Band bottom of an orthorhombic array of antidots with space group Pnnm

A particle in the infinite continuum has H = −∇²/(4π²) + V. The cell is spanned by perpendicular vectors of lengths 1, 0.8 and 1.25. With centres in fractional coordinates, V = 1 in balls of radius 0.12 centred at (0.15, 0.15, 0.15), (0.15, 0.15, 0.85), (0.35, 0.65, 0.35), (0.35, 0.65, 0.65), (0.65, 0.35, 0.35), (0.65, 0.35, 0.65), (0.85, 0.85, 0.15) and (0.85, 0.85, 0.85); and V = 0 elsewhere. Bound its least energy E₀.

Bounds are rounded outwards (lower ones down, upper ones up), and each term in a sum's upper bound is rounded up. Percentage widths come from the printed numbers.

The balls fill f = 8×(4π/3)×0.12³ ≈ 0.0579058 of the cell. So ⟨V⟩ ≈ 0.0579058, its variance is σ² ≈ 0.054553, and 0 ≤ E₀ ≤ 0.05791. Wave vectors are listed in the reciprocal basis, so exp(2πi G·r) is periodic for integers G = (h, j, l), and |G|² = h² + 1.5625j² + 0.64l². The ground state is periodic, and every wave but the constant has kinetic energy t = |G|² ≥ 0.64. Temple's bound is ⟨V⟩ − σ²/(0.64 − ⟨V⟩) ≥ −0.0359, no better than min V. Capping all those t at 0.64 lowers H to 0.64 + V minus 0.64 times the projector on the constant. So E is a lower bound if 0.64 + V − E is positive, with harmonic mean at least 0.64. At E = 0.02291 that mean is 1/(0.0579058/1.61709 + 0.9420942/0.61709) ≈ 0.640008.

The Fourier coefficients are V(G) = V f F S, where F = 3(sin x − x cos x)/x³ at x = 2π|G| × radius, and S is the mean of exp(−2πi G·r) over the centres. Let w sum |V(G)|² over a set of equivalent G, so that by Parseval the w total σ². Among the first shells, it vanishes for (0, 0, 1), (1, 0, 0) and (0, 1, 0). Off the constant, H ≥ t, so by the Schur complement any E below 0.64 with Σ w/(t − E) ≤ ⟨V⟩ − E is a lower bound. Try E = 0.04144, with F and w calculated from unrounded values:

G | count | t | x | F | S | w | w/(t − 0.04144) ≤
(1, 0, 1) | 4 | 1.64 | 0.97 | 0.910 | 0.345 | 0.00132522 | 0.000830
(0, 1, 1) | 4 | 2.2025 | 1.12 | 0.880 | 0.345 | 0.001241 | 0.000575
(0, 0, 2) | 2 | 2.56 | 1.21 | 0.862 | −0.309 | 0.000476 | 0.000189
(1, 1, 0) | 4 | 2.5625 | 1.21 | 0.862 | 0.345 | 0.001189 | 0.000472
(1, 1, 1) | 8 | 3.2025 | 1.35 | 0.829 | −0.385 | 0.002731 | 0.000864

The remaining 0.047591, or 87% of σ², has t ≥ 3.56 and adds at most 0.013526. The total, 0.016456, is under ⟨V⟩ − E ≥ 0.016465, so E₀ ≥ 0.04144, which beats 0.02291.

Now keep all waves below t = Λ, and write [g] for a function's matrix in them. Schur's bound subtracts ([V²] − [V]²)/(Λ − E) from [V]. Capping the kinetic energy at Λ replaces [V] by [1/(Λ + V − E)]⁻¹ − Λ + E, since a positive g is at least [1/g]⁻¹. Either way, E is a lower bound if t plus that matrix has no eigenvalue below E.

waves | Λ | Ritz (upper) | Schur | capped | width/(⟨V⟩ − E₀) | time
1 | 0.640 | 0.058 | −0.025 | 0.022 | 597% | 4 ms
15 | 2.56 | 0.057 | 0.036 | 0.041 | 266% | 5 ms
51 | 5.56 | 0.0550 | 0.0472 | 0.0482 | 113% | 10 ms
143 | 10.9 | 0.0527 | 0.0505 | 0.0506 | 35% | 36 ms
413 | 21.0 | 0.05193 | 0.05136 | 0.05137 | 9.3% | 0.3 s
987 | 38.6 | 0.05188 | 0.05159 | 0.05160 | 4.6% | 3.2 s

So 0.05160 ≤ E₀ ≤ 0.05188. The table's percentages take ⟨V⟩ − E₀ as 0.0060258. From 143 waves on, the width falls about as Λ^−1.6. The Ritz state has kinetic energy 0.0054, and 4.6% of its weight in the balls, which fill 5.8%.

Second-order perturbation theory has Σw/t ≈ 0.000808 + 0.000563 + 0.000186 + 0.000464 + 0.000853, plus at most 0.013369. Its energy, in [0.04166, 0.05504], isn't placed on either side of E₀ by these bounds.

At other strengths:

V scaled by | ⟨V⟩ | capped, one wave | E₀ from 413 waves
−1 | −0.05791 | −0.44356 | [−0.06610, −0.06528]
0.25 | 0.01448 | 0.01053 | [0.014034, 0.014074]
1 | 0.05791 | 0.02291 | [0.05137, 0.05193]
4 | 0.23162 | 0.03217 | [0.1524, 0.1579]